A one-dimensional cluster A₃B₂ with contact forces

The real line holds three bosons A of mass 5 and two bosons B of mass 2. H = Σpᵢ²/2mᵢ + Σgᵢⱼδ(xᵢ − xⱼ) over ten pairs (ħ = 1), where g(AA) = 1, g(AB) = −2 and g(BB) = −2. Is A₃B₂ stable, and where is the bottom E of its spectrum?

Decimal bounds, including those on the margin of stability, are rounded outwards (lower ones down, upper ones up). Percentages come from the printed bounds.

A pair of reduced mass μ has the cusp exp(−κ|x|), with κ = −μg: κ(AA) = −1 × 5/2 = −5/2, κ(AB) = 2 × 10/7 = 20/7 and κ(BB) = 2 × 1 = 2. So AB is bound at −½ × 20/7 × 2 = −20/7 and B₂ is bound at −½ × 2 × 2 = −2.

Hall–Post: the internal kinetic energy is the sum of the pairs' relative ones with weights (mᵢ + mⱼ)/19, and each weight divides that pair's energy. Dropping the AA repulsion leaves E ≥ −6 × (20/7)/(7/19) − 2/(4/19) = −5491/98 ≥ −56.0307.

Barta: E is at least the least Hψ/ψ of any positive ψ. The product ψ of the ten cusps cancels every δ, and decays in each gap at the rate a = Σκ of the pairs spanning it. With vᵢ = −∂ᵢ ln ψ/mᵢ, the six orderings up to reflection have
ordering | a | v | Hψ/ψ = −Σ½mv² | probability
AAABB | 5/7, 45/7, 120/7, 74/7 | −1/7, −8/7, −15/7, 23/7, 37/7 | −5/98 − 160/49 − 1125/98 − 529/49 − 1369/49 = −2623/49 | 0.0126
AABAB | 5/7, 45/7, 39/7, 74/7 | −1/7, −8/7, 3/7, −1, 37/7 | −5/98 − 160/49 − 9/49 − 5/2 − 1369/49 = −1663/49 | 0.0387
AABBA | 5/7, 45/7, 39/7, 5/7 | −1/7, −8/7, 3/7, 17/7, 1/7 | −5/98 − 160/49 − 9/49 − 289/49 − 5/98 = −463/49 | 0.5724
ABAAB | 5/7, 39/7, 39/7, 74/7 | −1/7, −17/7, 0, −1, 37/7 | −5/98 − 289/49 − 5/2 − 1369/49 = −1783/49 | 0.0446
ABABA | 5/7, 39/7, 39/7, 5/7 | −1/7, −17/7, 0, 17/7, 1/7 | −5/98 − 289/49 − 289/49 − 5/98 = −583/49 | 0.3302
BAAAB | 74/7, 39/7, 39/7, 74/7 | −37/7, 1, 0, −1, 37/7 | −1369/49 − 5/2 − 5/2 − 1369/49 = −2983/49 | 0.0015
The least value, in BAAAB, proves E ≥ −2983/49 ≥ −60.8776. The probabilities go as 1/Πa, halved for ABABA and BAAAB with no separate mirror image, and averaging with their unrounded values gives E ≤ −13.0386.

The v need not be a gradient. Squaring ∂ᵢ + mᵢvᵢ proves E ≥ −max Σ½mv² whenever the separation speeds of two neighbours, before and after their exchange, add up to at least −2g: −2 for AA, 4 for AB and 4 for BB. The optimum rounds to this, with v reversed and negated in mirror images.
ordering | v | Σ½mv²
AAABB | 0, −0.64, −1.64, 1.86, 3.86 | 26.1072
AABAB | −0.57, −1.57, −0.05, 0.45, 4.32 | 26.14565
AABBA | −0.92, −1.92, −0.04, 1.96, 2.09 | 26.09545
ABAAB | −1.46, −1.71, 0.77, −0.23, 4.04 | 26.1892
ABABA | −1.85, −2.12, 0, 2.12, 1.85 | 26.1013
BAAAB | −3.25, 1, 0, −1, 3.25 | 26.125
In ABAAB, for instance, AB has −0.25 + 4.25 = 4 with BAAAB, BA has 2.48 + 1.52 = 4 with AABAB, AA has 2 × (−1) = −2 and AB has 4.27 − 0.27 = 4 with ABABA. Hence E ≥ −26.1892.

For an upper bound, let the rate in a gap depend freely on the two groups that it separates: a = 5.4 for A–A₂B₂, 8.8 for B–A₃B, 10.4 for A₂–AB₂, 9.4 for AB–A₂B and 14.7 for B₂–A₃.
ordering | probability | v | Σ½mv² | contacts Σga
AAABB | 0.1139 | −1.08, −1, −0.86, 2.95, 4.4 | 35.33 | 5.4 + 10.4 − 29.4 − 17.6 = −31.2
AABAB | 0.1780 | −1.08, −1, 0.5, 0.12, 4.4 | 25.06 | 5.4 − 20.8 − 18.8 − 17.6 = −51.8
AABBA | 0.2902 | −1.08, −1, 0.5, 2, 1.08 | 12.58 | 5.4 − 20.8 − 18.8 − 10.8 = −45
ABAAB | 0.1970 | −1.08, −2, 0, 0.12, 4.4 | 26.31 | −10.8 − 18.8 + 9.4 − 17.6 = −37.8
ABABA | 0.1605 | −1.08, −2, 0, 2, 1.08 | 13.83 | −10.8 − 18.8 − 18.8 − 10.8 = −59.2
BAAAB | 0.0604 | −4.4, −0.12, 0, 0.12, 4.4 | 38.79 | −17.6 + 9.4 + 9.4 − 17.6 = −16.4
The unrounded entries give E ≤ −21.8886, and sums of 3, 8 and 24 such functions, with identical particles told apart and then symmetrized, give −22.4388, −22.8879 and −23.0668 (8.6 s).

Against E ≤ −23.0668, relative gaps are 143% for Hall–Post, 164% for Barta and 13% for the unrounded v, whose bound is −26.1319 (20 ms). Dropping the AA repulsion lowers that to −32.870. Uncertified, the optimum's multipliers (and the trial state) give probability 0.173 (0.247) to AABBA, 0.210 (0.207) to ABAAB and 0.209 (0.199) to AABAB, the trial state's three likeliest orderings, while ⟨δ⟩ is 1.28 (2.14) for AA, 4.01 (3.73) for AB and 4.02 (3.82) for BB.

The same bound on the fragments gives thresholds of at least −18.6005 for A + A₂B₂, at least −10.2910 for A₂ + AB₂, at least −8.8761 for AB + A₂B, at least −8.6518 for B + A₃B and −2 for B₂ + A₃. So A₃B₂ is stable, by at least 4.4663, or about 19% of |E|.